Free fermions in disguise: an open chain of ten spins with multi-spin terms

Each site has a spin ½ with Pauli matrices X, Y, Z, and a string is a product of these. Enclose the lowest eigenvalue E₀ of
  (a) H = −2X₁ − Z₁X₂ − Z₁Z₂X₃ − Z₂Z₃X₄ − 2Z₃Z₄X₅ − 2Z₅X₆ − Z₅Z₆X₇ − 2Z₆Z₇X₈ − 2Z₈X₉ − Z₈Z₉X₁₀
  (b) H = −X₁ − Z₁X₂ − Z₁Z₂X₃ − Z₂Z₃X₄ − Z₃Z₄X₅ − Z₅X₆ − Z₅Z₆X₇ − Z₆Z₇X₈ − Z₈X₉ − Z₈Z₉X₁₀
  (c) H = −2X₁ − 2Z₁X₂ − 2Z₁Z₂X₃ − 2Z₂Z₃X₄ − Z₃Z₄X₅ − 2Z₅X₆ − Z₅Z₆X₇ − 2Z₆Z₇X₈ − 2Z₈X₉ − Z₈Z₉X₁₀

Bounds, including intermediate ones, are rounded outwards (lower ones down, upper ones up). Percentages come from the rounded numbers as printed.

(a) A sum Σ aP of mutually anticommuting strings squares to Σ a², so it is at least −√(Σ a²). Splitting the terms into such groups,
  −2X₁ − Z₁X₂ − Z₁Z₂X₃ ≥ −√(4 + 1 + 1) = −√6
  −2Z₃Z₄X₅ − 2Z₅X₆ − Z₅Z₆X₇ ≥ −√(4 + 4 + 1) = −3
  −2Z₆Z₇X₈ − 2Z₈X₉ − Z₈Z₉X₁₀ ≥ −√(4 + 4 + 1) = −3
  −Z₂Z₃X₄ ≥ −1
and E₀ ≥ −7 − √6 ≥ −9.4495.

Among earlier terms, the j-th anticommutes with just those from number k on, where k = 1, 1, 2, 3, 5, 5, 6, 8, 8 for j = 2 to 10. As k never falls, the anticommutation graph is a unit interval graph, with no claw and no chordless cycle beyond triangles. By the theorem of Fendley and of Elman, Chapman and Flammia, the levels are then all the sums Σ ±ε, where the 1/ε² are the roots of Q(u), the sum over commuting subsets of terms of Π(−u·coefficient²). Let Qⱼ be Q for the first j terms. A subset either omits the j-th term or omits its neighbours. From Q₀ = 1,
  Q₁ = Q₀ − 4uQ₀ = 1 − 4u
  Q₂ = Q₁ − uQ₀ = 1 − 5u
  Q₃ = Q₂ − uQ₀ = 1 − 6u
  Q₄ = Q₃ − uQ₁ = 1 − 7u + 4u²
  Q₅ = Q₄ − 4uQ₂ = 1 − 11u + 24u²
  Q₆ = Q₅ − 4uQ₄ = 1 − 15u + 52u² − 16u³
  Q₇ = Q₆ − uQ₄ = 1 − 16u + 59u² − 20u³
  Q₈ = Q₇ − 4uQ₅ = 1 − 20u + 103u² − 116u³
  Q₉ = Q₈ − 4uQ₇ = 1 − 24u + 167u² − 352u³ + 80u⁴
  Q₁₀ = Q₉ − uQ₇ = 1 − 25u + 183u² − 411u³ + 100u⁴
So x = ε² is a root of x⁴ − 25x³ + 183x² − 411x + 100:
  0.52 < ε < 0.53, where it goes from about 1.8 to −1.6
  1.91 < ε < 1.92, where it goes from about −0.55 to 4.0
  2.66 < ε < 2.67, where it goes from about 4.2 to −4.4
  3.73 < ε < 3.74, where it goes from about −54 to 18

Hence E₀ ≥ −0.53 − 1.92 − 2.67 − 3.74 = −8.86 and E₀ ≤ −8.820, with a gap of at least 1.04 to the next distinct level. Numerically (uncertified) E₀ ≈ −8.8390, so the first bound was 6.9% too low.

(b) Grouping the terms,
  −Z₁X₂ − Z₁Z₂X₃ − Z₂Z₃X₄ ≥ −√(1 + 1 + 1) = −√3
  −Z₃Z₄X₅ − Z₅X₆ − Z₅Z₆X₇ ≥ −√(1 + 1 + 1) = −√3
  −Z₆Z₇X₈ − Z₈X₉ − Z₈Z₉X₁₀ ≥ −√(1 + 1 + 1) = −√3
  −X₁ ≥ −1
and E₀ ≥ −1 − 3√3 ≥ −6.1962.

From Q₀ = 1,
  Q₁ = Q₀ − uQ₀ = 1 − u
  Q₂ = Q₁ − uQ₀ = 1 − 2u
  Q₃ = Q₂ − uQ₀ = 1 − 3u
  Q₄ = Q₃ − uQ₁ = 1 − 4u + u²
  Q₅ = Q₄ − uQ₂ = 1 − 5u + 3u²
  Q₆ = Q₅ − uQ₄ = 1 − 6u + 7u² − u³
  Q₇ = Q₆ − uQ₄ = 1 − 7u + 11u² − 2u³
  Q₈ = Q₇ − uQ₅ = 1 − 8u + 16u² − 5u³
  Q₉ = Q₈ − uQ₇ = 1 − 9u + 23u² − 16u³ + 2u⁴
  Q₁₀ = Q₉ − uQ₇ = 1 − 10u + 30u² − 27u³ + 4u⁴
So x = ε² is a root of x⁴ − 10x³ + 30x² − 27x + 4:
  0.42 < ε < 0.43, where it goes from about 0.12 to −0.029
  1.11 < ε < 1.12, where it goes from about −0.12 to 0.075
  1.83 < ε < 1.84, where it goes from about 0.23 to −0.23
  2.28 < ε < 2.29, where it goes from about −0.18 to 1.6

Hence E₀ ≥ −0.43 − 1.12 − 1.84 − 2.29 = −5.68 and E₀ ≤ −5.640, with a gap of at least 0.84 to the next distinct level. Numerically E₀ ≈ −5.6604, so the first bound was 9.5% too low.

(c) Grouping the terms,
  −2Z₁X₂ − 2Z₁Z₂X₃ − 2Z₂Z₃X₄ ≥ −√(4 + 4 + 4) = −2√3
  −Z₃Z₄X₅ − 2Z₅X₆ − Z₅Z₆X₇ ≥ −√(1 + 4 + 1) = −√6
  −2Z₆Z₇X₈ − 2Z₈X₉ − Z₈Z₉X₁₀ ≥ −√(4 + 4 + 1) = −3
  −2X₁ ≥ −2
and E₀ ≥ −5 − 2√3 − √6 ≥ −10.9136.

From Q₀ = 1,
  Q₁ = Q₀ − 4uQ₀ = 1 − 4u
  Q₂ = Q₁ − 4uQ₀ = 1 − 8u
  Q₃ = Q₂ − 4uQ₀ = 1 − 12u
  Q₄ = Q₃ − 4uQ₁ = 1 − 16u + 16u²
  Q₅ = Q₄ − uQ₂ = 1 − 17u + 24u²
  Q₆ = Q₅ − 4uQ₄ = 1 − 21u + 88u² − 64u³
  Q₇ = Q₆ − uQ₄ = 1 − 22u + 104u² − 80u³
  Q₈ = Q₇ − 4uQ₅ = 1 − 26u + 172u² − 176u³
  Q₉ = Q₈ − 4uQ₇ = 1 − 30u + 260u² − 592u³ + 320u⁴
  Q₁₀ = Q₉ − uQ₇ = 1 − 31u + 282u² − 696u³ + 400u⁴
So x = ε² is a root of x⁴ − 31x³ + 282x² − 696x + 400:
  0.9 < ε < 0.91, where it goes from about 5.2 to −0.11
  1.61 < ε < 1.62, where it goes from about −4.1 to 2.8
  3.4 < ε < 3.41, where it goes from about 7.9 to −21
  3.99 < ε < 4, where it goes from about −54 to 16

Hence E₀ ≥ −0.91 − 1.62 − 3.41 − 4 = −9.94 and E₀ ≤ −9.900, with a gap of at least 1.8 to the next distinct level. Numerically E₀ ≈ −9.9263, so the first bound was 9.9% too low.